When does a star of 1 + 3 + 5 relativistic bosons with masses 1, 3 and 6 collapse?

In the 3D continuum, H = Σ √(pᵢ² + mᵢ²) − GΣ mᵢmⱼ/rᵢⱼ, with ħ = c = 1. The bosons are 1 of mass 1 (A), 3 of mass 3 (B) and 5 of mass 6 (C). Bound G*, the coupling beyond which H has no lower bound.

Final and intermediate bounds are rounded outwards (lower ones down, upper ones up), with each t rounded up. Gaps come from the printed bounds.

1. Sharing out the pairs. By Kato's inequality, √(p² + m²) ≥ |p| ≥ 2/(πr) about any point. Split each pair's attraction between its two ends, and call a particle's total its load. Then H ≥ 0 if G times every load is at most 2/π. In units of G, the strengths total 27 for BB, 360 for CC, 9 for AB, 30 for AC and 270 for BC.
Split evenly, each A carries (0.5·9 + 0.5·30) = 19.5, B carries (27 + 0.5·9 + 0.5·270)/3 = 55.5 and C carries (360 + 0.5·30 + 0.5·270)/5 = 102. So G* ≥ 2/(π·102) ≥ 0.00624.
If A takes all of AB, A takes all of AC and B takes 0.81 of BC, each A carries (9 + 30) = 39, B carries (27 + 0.81·270)/3 = 81.9 and C carries (360 + 0.19·270)/5 = 82.26. So G* ≥ 2/(π·82.26) ≥ 0.00773.

2. A collapsing state. √(p² + m²) ≤ |p| + m, and e^(−ar) has ⟨|p|⟩ = 8a/(3π). Clouds from e^(−ar) and e^(−br) have ⟨1/r₁₂⟩ = ab(a² + 3ab + b²)/(a + b)³, which is 5a/8 at a = b. Put A in a state so wide that only its rest mass counts, B in e^(−3λr) and C in e^(−5λr). The kinetic energy is at most the rest mass plus 272λ/(3π). The attraction is Gλ times 27·5·3/8 + 360·5·5/8 + 270·3·5·(3² + 3·3·5 + 5²)/8³ ≥ 1800.5. If that wins, ⟨H⟩ → −∞ as λ grows, so G* ≤ 272/(3π·1800.5) ≤ 0.01603.

Result: 0.00773 ≤ G* ≤ 0.01603. Relative to the upper bound, 0.01603, the gaps are 61.1% (even split) and 51.8% (tuned split).

Below collapse, use √(p² + m²) ≥ t|p| + m√(1 − t²) with t ≥ πG·load/2, so that t|p| cancels each load. From above, ⟨√(p² + m²)⟩ ≤ √(⟨p²⟩ + m²). At G = 0.005, t = 0.307, 0.644, 0.647 puts the lowest energy above √(1 − 0.307²) + 9·√(1 − 0.644²) + 30·√(1 − 0.647²) ≥ 30.71. Step 2's state at λ = 0.31 puts it below 1 + 3·√(0.93² + 3²) + 5·√(1.55² + 6²) − 0.005·0.31·1800.5 ≤ 38.62, against the rest mass 40.

Second case. The bosons are 1 of mass 1 (A), 3 of mass 6 (B) and 5 of mass 10 (C).

1. Sharing out the pairs. In units of G, the strengths total 108 for BB, 1000 for CC, 18 for AB, 50 for AC and 900 for BC.
Split evenly, each A carries (0.5·18 + 0.5·50) = 34, B carries (108 + 0.5·18 + 0.5·900)/3 = 189 and C carries (1000 + 0.5·50 + 0.5·900)/5 = 295. So G* ≥ 2/(π·295) ≥ 0.002158.
If A takes all of AB, A takes all of AC and B takes 0.72 of BC, each A carries (18 + 50) = 68, B carries (108 + 0.72·900)/3 = 252 and C carries (1000 + 0.28·900)/5 = 250.4. So G* ≥ 2/(π·252) ≥ 0.002526.

2. A collapsing state. Put A in a state so wide that only its rest mass counts, B in e^(−2λr) and C in e^(−3λr). The kinetic energy is at most the rest mass plus 168λ/(3π). The attraction is Gλ times 108·5·2/8 + 1000·5·3/8 + 900·2·3·(2² + 3·2·3 + 3²)/5³ = 3349.2. If that wins, ⟨H⟩ → −∞ as λ grows, so G* ≤ 168/(3π·3349.2) ≤ 0.005323.

Result: 0.002526 ≤ G* ≤ 0.005323. Relative to the upper bound, 0.005323, the gaps are 59.5% (even split) and 52.5% (tuned split).

At G = 0.001, t = 0.107, 0.396, 0.394 puts the lowest energy above √(1 − 0.107²) + 18·√(1 − 0.396²) + 50·√(1 − 0.394²) ≥ 63.478. Step 2's state at λ = 0.52 puts it below 1 + 3·√(1.04² + 6²) + 5·√(1.56² + 10²) − 0.001·0.52·3349.2 ≤ 68.132, against the rest mass 69.

Third case. The bosons are 1 of mass 3 (A), 3 of mass 4 (B) and 5 of mass 10 (C).

1. Sharing out the pairs. In units of G, the strengths total 48 for BB, 1000 for CC, 36 for AB, 150 for AC and 600 for BC.
Split evenly, each A carries (0.5·36 + 0.5·150) = 93, B carries (48 + 0.5·36 + 0.5·600)/3 = 122 and C carries (1000 + 0.5·150 + 0.5·600)/5 = 275. So G* ≥ 2/(π·275) ≥ 0.002314.
If A takes all of AB, A takes all of AC and B takes 0.95 of BC, each A carries (36 + 150) = 186, B carries (48 + 0.95·600)/3 = 206 and C carries (1000 + 0.05·600)/5 = 206. So G* ≥ 2/(π·206) ≥ 0.003090.

2. A collapsing state. Put A in e^(−λr), B in e^(−2λr) and C in e^(−4λr). The kinetic energy is at most the rest mass plus 216λ/(3π). The attraction is Gλ times 48·5·2/8 + 1000·5·4/8 + 36·2·(1² + 3·2 + 2²)/3³ + 150·4·(1² + 3·4 + 4²)/5³ + 600·2·4·(2² + 3·2·4 + 4²)/6³ ≥ 3706.3. If that wins, ⟨H⟩ → −∞ as λ grows, so G* ≤ 216/(3π·3706.3) ≤ 0.006184.

Result: 0.003090 ≤ G* ≤ 0.006184. Relative to the upper bound, 0.006184, the gaps are 62.6% (even split) and 50.0% (tuned split).

At G = 0.002, t = 0.585, 0.648, 0.648 puts the lowest energy above 3·√(1 − 0.585²) + 12·√(1 − 0.648²) + 50·√(1 − 0.648²) ≥ 49.65. Step 2's state at λ = 0.68 puts it below √(0.68² + 3²) + 3·√(1.36² + 4²) + 5·√(2.72² + 10²) − 0.002·0.68·3706.3 ≤ 62.53, against the rest mass 65.